What does it cost to align the spins of Os⁷⁺?

The osmium ion Os⁷⁺ has 69 electrons and a fixed nucleus, with H = Σᵢ(−½∇ᵢ² − 76/rᵢ) + W (continuum, nonrelativistic, atomic units), where W sums 1/rᵢⱼ over 2346 pairs. Bound the lowest energy E(S) at total spin S = 1/2, 11/2, 21/2, 31/2, 41/2, 53/2, 59/2, 67/2 and 69/2, and compare it with the ground state's, E₀.

Bounds, including those on the percentage cost of full polarization, are rounded outwards (lower ones down, upper ones up). Gaps and percentages come from the printed numbers.

The Hartree–Fock determinant [Xe] 4f¹⁴ 5d ²D gives E₀ ≤ −16279. A multiplet of spin S or more has a component with 69/2 + S electrons up and 69/2 − S down, which fill levels separately. Without W, shell n holds n² of each at −2888/n²:

S | up, by shell | down, by shell | Σ 1/(2n²) | E(S) ≥
1/2 | 1 + 4 + 9 + 16 + 5 | 1 + 4 + 9 + 16 + 4 | 209/50 | −24144
11/2 | 1 + 4 + 9 + 16 + 10 | 1 + 4 + 9 + 15 | 667/160 | −24079
21/2 | 1 + 4 + 9 + 16 + 15 | 1 + 4 + 9 + 10 | 329/80 | −23754
31/2 | 1 + 4 + 9 + 16 + 20 | 1 + 4 + 9 + 5 | 649/160 | −23429
41/2 | 1 + 4 + 9 + 16 + 25 | 1 + 4 + 9 | 4 | −23104
53/2 | 1 + 4 + 9 + 16 + 25 + 6 | 1 + 4 + 3 | 15/4 | −21660
59/2 | 1 + 4 + 9 + 16 + 25 + 9 | 1 + 4 | 29/8 | −20938
67/2 | 1 + 4 + 9 + 16 + 25 + 13 | 1 | 229/72 | −18371
69/2 | 1 + 4 + 9 + 16 + 25 + 14 | 0 | 97/36 | −15564

This already excludes S = 69/2 for the ground state. Smearing the 69 electrons to Gaussians of width s lowers their repulsion, and their difference from a screening charge (charges q shaped like exp(−r²/a²)) has a positive Coulomb energy. Dropping that square gives Onsager's inequality W ≥ Σᵢu(rᵢ) − D, with u(r) = maxₛ[Σq erf(r/√(a² + s²))/r − 1/(√(2π)s)] and D = ΣΣqq′/√(π(a² + a′²)). That leaves independent electrons, whose lowest levels we add up. In −½∇² − 76/r + u with no condition on the spin, (q, a) = (3.7, 0.028), (14, 0.1), (29.7, 0.31), (21.1, 0.73) gives D ≤ 6221.65 and, per electron, the lower bounds 1s² −2505.35, 2s² −421.80, 2p⁶ −406.39, 3s² −101.97, 3p⁶ −94.51, 3d¹⁰ −80.26, 4s² −24.89, 4p⁶ −21.64, 4d¹⁰ −15.60, 4f¹⁴ −7.52, 5s² −7.10, 5p⁶ −6.02, 5d −4.23, so E₀ ≥ −10361.69 − 6221.65 ≥ −16584.

Refitting the screening for each S, and taking a determinant of that spin, brackets each excitation energy:

S | determinant | E(S) ≤ | E(S) ≥ | E(S) − E₀
1/2 | [Xe] 4f¹⁴ 5d | −16279 | −16584 | 0 to 305
11/2 | [Kr] 4d¹⁰ 4f¹³ 5s 5p³ 5d⁵ 6s | −16269 | −16571 | 0 to 315
21/2 | [Kr] 4d¹⁰ 4f⁸ 5s 5p³ 5d⁵ 5f² 6s 6p³ | −16240 | −16534 | 0 to 344
31/2 | [Kr] 4d⁶ 4f⁷ 5s 5p³ 5d⁵ 5f⁷ 6s 6p³ | −16167 | −16452 | 0 to 417
41/2 | [Ar] 3d¹⁰ 4s 4p³ 4d⁵ 4f⁷ 5s 5p³ 5d⁵ 5f⁷ 6s 6p³ 6d⁵ | −16041 | −16313 | 0 to 543
53/2 | [Ne] 3s² 3p⁵ 3d⁵ 4s 4p³ 4d⁵ 4f⁷ 5s 5p³ 5d⁵ 5f⁷ 5g⁶ 6s 6p³ 6d⁵ | −15455 | −15696 | 583 to 1129
59/2 | [Ne] 3s 3p³ 3d⁵ 4s 4p³ 4d⁵ 4f⁷ 5s 5p³ 5d⁵ 5f⁷ 5g⁹ 6s 6p³ 6d⁵ | −15097 | −15320 | 959 to 1487
67/2 | 1s² 2s 2p³ 3s 3p³ 3d⁵ 4s 4p³ 4d⁵ 4f⁷ 5s 5p³ 5d⁵ 5f⁷ 5g⁹ 6s 6p³ 6d⁵ 6f⁴ | −13261 | −13433 | 2846 to 3323
69/2 | 1s 2s 2p³ 3s 3p³ 3d⁵ 4s 4p³ 4d⁵ 4f⁷ 5s 5p³ 5d⁵ 5f⁷ 5g⁹ 6s 6p³ 6d⁵ 6f⁵ | −10668 | −10811 | 5468 to 5916

Here are the certificates for four of these rows. For S = 41/2, (q, a) = (3.5, 0.027), (13.2, 0.097), (24.4, 0.27), (26.9, 0.99) and D ≤ 5440.34 (the unrounded sum of self-energies near 181, 717, 880, 292 and cross terms near 518, 355, 107, 1267, 403, 722). For S = 53/2, (q, a) = (3, 0.025), (10, 0.082), (22.5, 0.26), (32.5, 0.9) and D ≤ 4901.64 (the unrounded sum of self-energies near 144, 487, 777, 468 and cross terms near 395, 292, 122, 931, 406, 881). For S = 67/2, (q, a) = (3.1, 0.027), (10.4, 0.12), (24.6, 0.36), (30.2, 1) and D ≤ 4077.14 (the unrounded sum of self-energies near 142, 360, 671, 364 and cross terms near 296, 238, 106, 761, 352, 789). For S = 69/2, (q, a) = (3.4, 0.042), (13, 0.15), (26.9, 0.44), (25.2, 1.1) and D ≤ 3914.62 (the unrounded sum of self-energies near 110, 449, 656, 230 and cross terms near 320, 233, 87.8, 849, 333, 646). Lower bounds on the filled levels:

subshell | S = 41/2 | S = 53/2 | S = 67/2 | S = 69/2
1s | 1↑ 1↓ −2521.86 | 1↑ 1↓ −2544.59 | 1↑ 1↓ −2608.47 | 1↑ −2639.72
2s | 1↑ 1↓ −437.92 | 1↑ 1↓ −458.54 | 1↑ −499.48 | 1↑ −509.71
2p | 3↑ 3↓ −422.69 | 3↑ 3↓ −443.99 | 3↑ −489.39 | 3↑ −501.83
3s | 1↑ 1↓ −117.06 | 1↑ 1↓ −129.68 | 1↑ −148.94 | 1↑ −152.50
3p | 3↑ 3↓ −109.69 | 3↑ 2↓ −122.97 | 3↑ −143.76 | 3↑ −147.85
3d | 5↑ 5↓ −95.61 | 5↑ −110.69 | 5↑ −134.44 | 5↑ −138.70
4s | 1↑ −36.60 | 1↑ −41.60 | 1↑ −49.18 | 1↑ −50.52
4p | 3↑ −33.33 | 3↑ −38.45 | 3↑ −46.45 | 3↑ −47.94
4d | 5↑ −27.28 | 5↑ −32.72 | 5↑ −41.43 | 5↑ −42.92
4f | 7↑ −19.36 | 7↑ −25.26 | 7↑ −34.34 | 7↑ −35.67
5s | 1↑ −12.34 | 1↑ −13.64 | 1↑ −16.37 | 1↑ −16.73
5p | 3↑ −10.95 | 3↑ −12.22 | 3↑ −15.01 | 3↑ −15.39
5d | 5↑ −8.46 | 5↑ −9.68 | 5↑ −12.48 | 5↑ −12.83
5f | 7↑ −5.45 | 7↑ −6.50 | 7↑ −8.98 | 7↑ −9.23
5g | empty | 6↑ −3.14 | 9↑ −4.70 | 9↑ −4.86
6s | 1↑ −4.75 | 1↑ −5.00 | 1↑ −5.76 | 1↑ −5.91
6p | 3↑ −4.22 | 3↑ −4.46 | 3↑ −5.17 | 3↑ −5.32
6d | 5↑ −3.33 | 5↑ −3.54 | 5↑ −4.13 | 5↑ −4.25
6f | empty | empty | 4↑ −2.85 | 5↑ −2.91

So E(41/2) ≥ −10872.27 − 5440.34 ≥ −16313, E(53/2) ≥ −10794.35 − 4901.64 ≥ −15696, E(67/2) ≥ −9355.35 − 4077.14 ≥ −13433 and E(69/2) ≥ −6896.17 − 3914.62 ≥ −10811. As −15696 > −16279, every ground state of Os⁷⁺ has S ≤ 51/2. S = 41/2 is not excluded: its determinant is 238 above the best one, but its gap is 272. Between neighbouring rows the bounds prove E(41/2) < E(53/2), E(53/2) < E(59/2), E(59/2) < E(67/2) and E(67/2) < E(69/2).

Each gap, split by evaluating the steps in the determinant, against its exchange energy X (uncertified):

S | gap | smearing loss | dropped square | the rest | X | gap/X
1/2 | 305 | 132 | 170 | 3 | 314 | 0.97
11/2 | 302 | 131 | 168 | 3 | 314 | 0.96
21/2 | 294 | 127 | 165 | 2 | 309 | 0.95
31/2 | 285 | 123 | 159 | 3 | 306 | 0.93
41/2 | 272 | 116 | 153 | 3 | 305 | 0.89
53/2 | 241 | 101 | 138 | 2 | 290 | 0.83
59/2 | 223 | 92 | 128 | 3 | 289 | 0.77
67/2 | 172 | 69 | 101 | 2 | 267 | 0.64
69/2 | 143 | 52 | 89 | 2 | 249 | 0.57

From S = 1/2 to 69/2 the antiparallel pairs, which no Fermi hole keeps apart, go from 1190 to 0, and the smearing loss from 42% to 21% of X. Full polarization costs between 33.5% and 35.7% of the total binding energy.